Counting the bound states of the well 1/(1 + r)⁶

In the continuum in three dimensions, H = −∇² + V(r) (ħ = 1, mass ½), with V(r) = −5000/(1 + r)⁶. For E = 0, −400 and −1000, limit the number N(ℓ) of levels below E with angular momentum ℓ, and the total Σ(2ℓ + 1)N(ℓ).

Limits and their constants are rounded outwards to the digits shown (lower ones down, upper ones up), before being turned into whole counts. The tables' limits and the percentages come from the printed numbers.

In t = ln r, N(ℓ) counts the levels of −d²/dt² − q below −λ², where λ = ℓ + ½ and q = r²(E − V). At E = 0, q = 5000r²/(1 + r)⁶, which peaks at r ≈ 0.50. As q ≤ 109.74 ≤ 10.5², only ℓ ≤ 9 can count (Hardy). Each nodal interval needs its own share of ∫q₊^p dt, where q₊ = max(q, 0) (Bargmann for p = 1, otherwise Glaser–Martin–Grosse–Thirring):
∫q₊ dt = 250, times 1/2, gives N ≤ 125.0/λ
∫q₊² dt = 625000/33 ≈ 18939, times 3/16, gives N ≤ 3552/λ³
∫q₊⁴ dt ≈ 1.5934×10⁸, times 945/8192, gives N ≤ 18390000/λ⁷
∫√q₊ dt = 25√2 ≈ 35.355, times 2/π, gives N ≤ 22.51, as V is monotonic (Calogero–Cohn)
Solvable wells in t, with y ∝ r^b, give both limits. Pöschl and Teller's c + Ay/(1 + y)² has ⌈(√(A + b²/4) − 2√(λ² − c))/b − ½⌉ levels. A negative count means none. Interval arithmetic proves:
(a) Aimed at ℓ = 6, y = (r/0.47)^(5/4) allows q ≥ −47.34 + 600y/(1 + y)², so N ≥ ⌈19.102 − 8√(λ² + 47.34)/5⌉.
(b) Aimed at ℓ = 0, y = (r/0.43)^(3/2) allows q ≥ −8.58 + 400y/(1 + y)², so N ≥ ⌈12.842 − 4√(λ² + 8.58)/3⌉.
(c) Aimed at ℓ = 6, y = (r/0.48)² allows q ≤ 17.29 + 400y/(1 + y)², so N ≤ ⌈9.513 − √(λ² − 17.29)⌉ for λ² > 17.29.
(d) Aimed at ℓ = 0, y = (r/0.41)² allows q ≤ 0.08 + 720y/(1 + y)², so N ≤ ⌈12.926 − √(λ² − 0.08)⌉.
The table has the three integral limits that depend on λ, which are to be rounded down, and the lettered ones, which are to be rounded up. Then come the range that all the limits prove, Calogero and Cohn's included, and the true N from a validated node count.
ℓ | p=1 | p=2 | p=4 | (a) | (b) | (c) | (d) | proved | N
0 | 250 | 28500 | 2360000000 | 8.06 | 8.87 | none | 12.52 | 9–13 | 11
1 | 83.4 | 1060 | 1080000 | 7.83 | 8.45 | none | 11.46 | 9–12 | 10
2 | 50.0 | 228 | 30200 | 7.38 | 7.70 | none | 10.45 | 8–11 | 9
3 | 35.8 | 82.9 | 2860 | 6.75 | 6.75 | none | 9.44 | 7–10 | 8
4 | 27.8 | 38.98 | 493 | 5.94 | 5.68 | 7.80 | 8.44 | 6–8 | 7
5 | 22.8 | 21.4 | 121 | 5.008 | 4.53 | 5.92 | 7.44 | 6 | 6
6 | 19.3 | 12.94 | 37.6 | 3.95 | 3.33 | 4.52 | 6.44 | 4–5 | 5
7 | 16.7 | 8.42 | 13.8 | 2.81 | 2.10 | 3.28 | 5.44 | 3–4 | 4
8 | 14.8 | 5.79 | 5.74 | 1.60 | 0.85 | 2.10 | 4.44 | 2–3 | 2
9 | 13.2 | 4.15 | 2.64 | 0.33 | −0.42 | 0.98 | 3.44 | 1 | 1
The total, 449, is bracketed by 9 + 27 + 40 + 49 + 54 + 66 + 52 + 45 + 34 + 19 = 395 and 13 + 36 + 55 + 70 + 72 + 66 + 65 + 60 + 51 + 19 = 507. For ℓ ≤ 9, Bargmann alone allows 2451, and all the integrals 1180. Numerically, as λ rises from ½, N drops at λ ≈ 0.93112, 2.00338, 3.01036, 3.97329, 4.90352, 5.80805, 6.69161, 7.55762, 8.40860, 9.24652 and 10.07294. These have Σλ ≈ 62.60701 and Σλ³ ≈ 3551.120, which are 50% and 99.98% of their Lieb–Thirring limits, 125.0 and 3552.

At E = −400, q = 200r²(25/(1 + r)⁶ − 2), which peaks at r ≈ 0.28 and vanishes at 0.523. As q ≤ 57.78 ≤ 8.5², only ℓ ≤ 7 can count. The integrals are about 85.001, 3437.5, 8101600 and 16.362, so N ≤ 42.51/λ, 644.6/λ³, 934600/λ⁷ and 10.42.
Morse's c + A(2y − y²) has ⌈(√A − √(λ² − c))/|b| − ½⌉ levels.
(a) Aimed at ℓ = 5, y = r/0.28 allows q ≥ −23.95 + 81(2y − y²), so N ≥ ⌈8.500 − √(λ² + 23.95)⌉.
(b) Aimed at ℓ = 0, y = (r/0.3)^(5/4) allows q ≥ −2.52 + 53(2y − y²), so N ≥ ⌈5.324 − 4√(λ² + 2.52)/5⌉.
(c) Aimed at ℓ = 5, y = (r/0.26)³ allows q ≤ 16.9 + 172y/(1 + y)², so N ≤ ⌈3.901 − 2√(λ² − 16.9)/3⌉ for λ² > 16.9.
(d) Aimed at ℓ = 0, y = (r/0.25)² allows q ≤ 0.11 + 240y/(1 + y)², so N ≤ ⌈7.263 − √(λ² − 0.11)⌉.
ℓ | p=1 | p=2 | p=4 | (a) | (b) | (c) | (d) | proved | N
0 | 85.1 | 5160 | 120000000 | 3.58 | 3.99 | none | 6.89 | 4–7 | 5
1 | 28.4 | 191 | 54700 | 3.38 | 3.57 | none | 5.81 | 4–6 | 4
2 | 17.1 | 41.3 | 1540 | 3.004 | 2.95 | none | 4.79 | 4–5 | 4
3 | 12.2 | 15.1 | 146 | 2.48 | 2.24 | none | 3.78 | 3–4 | 3
4 | 9.45 | 7.08 | 25.1 | 1.85 | 1.50 | 2.69 | 2.78 | 2–3 | 2
5 | 7.73 | 3.88 | 6.14 | 1.13 | 0.74 | 1.47 | 1.78 | 2 | 2
6 | 6.54 | 2.35 | 1.91 | 0.36 | −0.03 | 0.55 | 0.78 | 1 | 1
7 | 5.67 | 1.53 | 0.71 | −0.46 | −0.81 | −0.28 | −0.22 | 0 | 0
The total, 111, is bracketed by 4 + 12 + 20 + 21 + 18 + 22 + 13 = 110 and 7 + 18 + 25 + 28 + 27 + 22 + 13 = 140.

At E = −1000, q = 1000r²(5/(1 + r)⁶ − 1), which peaks at r ≈ 0.18 and vanishes at 0.308. As q ≤ 27.62 ≤ 5.5², only ℓ ≤ 4 can count. The integrals are about 36.711, 700.01, 373625 and 10.415, so N ≤ 18.36/λ, 131.3/λ³, 43110/λ⁷ and 6.64.
(a) Aimed at ℓ = 3, y = (r/0.18)^(5/4) allows q ≥ −6.58 + 34(2y − y²), so N ≥ ⌈4.164 − 4√(λ² + 6.58)/5⌉.
(b) Aimed at ℓ = 0, y = (r/0.19)^(3/2) allows q ≥ −0.38 + 26(2y − y²), so N ≥ ⌈2.899 − 2√(λ² + 0.38)/3⌉.
(c) Aimed at ℓ = 3, y = (r/0.17)³ allows q ≤ 6.26 + 88y/(1 + y)², so N ≤ ⌈8/3 − 2√(λ² − 6.26)/3⌉ for λ² > 6.26.
(d) Aimed at ℓ = 0, y = (r/0.13)^(5/2) allows q ≤ 0.14 + 152y/(1 + y)², so N ≤ ⌈4.457 − 4√(λ² − 0.14)/5⌉.
ℓ | p=1 | p=2 | p=4 | (a) | (b) | (c) | (d) | proved | N
0 | 36.8 | 1060 | 5520000 | 2.07 | 2.36 | none | 4.20 | 3–5 | 3
1 | 12.3 | 38.91 | 2530 | 1.78 | 1.81 | none | 3.30 | 2–4 | 2
2 | 7.35 | 8.41 | 70.7 | 1.29 | 1.18 | none | 2.48 | 2–3 | 2
3 | 5.25 | 3.07 | 6.71 | 0.69 | 0.52 | 1.04 | 1.68 | 1–2 | 1
4 | 4.08 | 1.45 | 1.16 | 0.02 | −0.13 | 0.18 | 0.87 | 1 | 1
The total, 35, is bracketed by 3 + 6 + 10 + 7 + 9 = 35 and 5 + 12 + 15 + 14 + 9 = 55.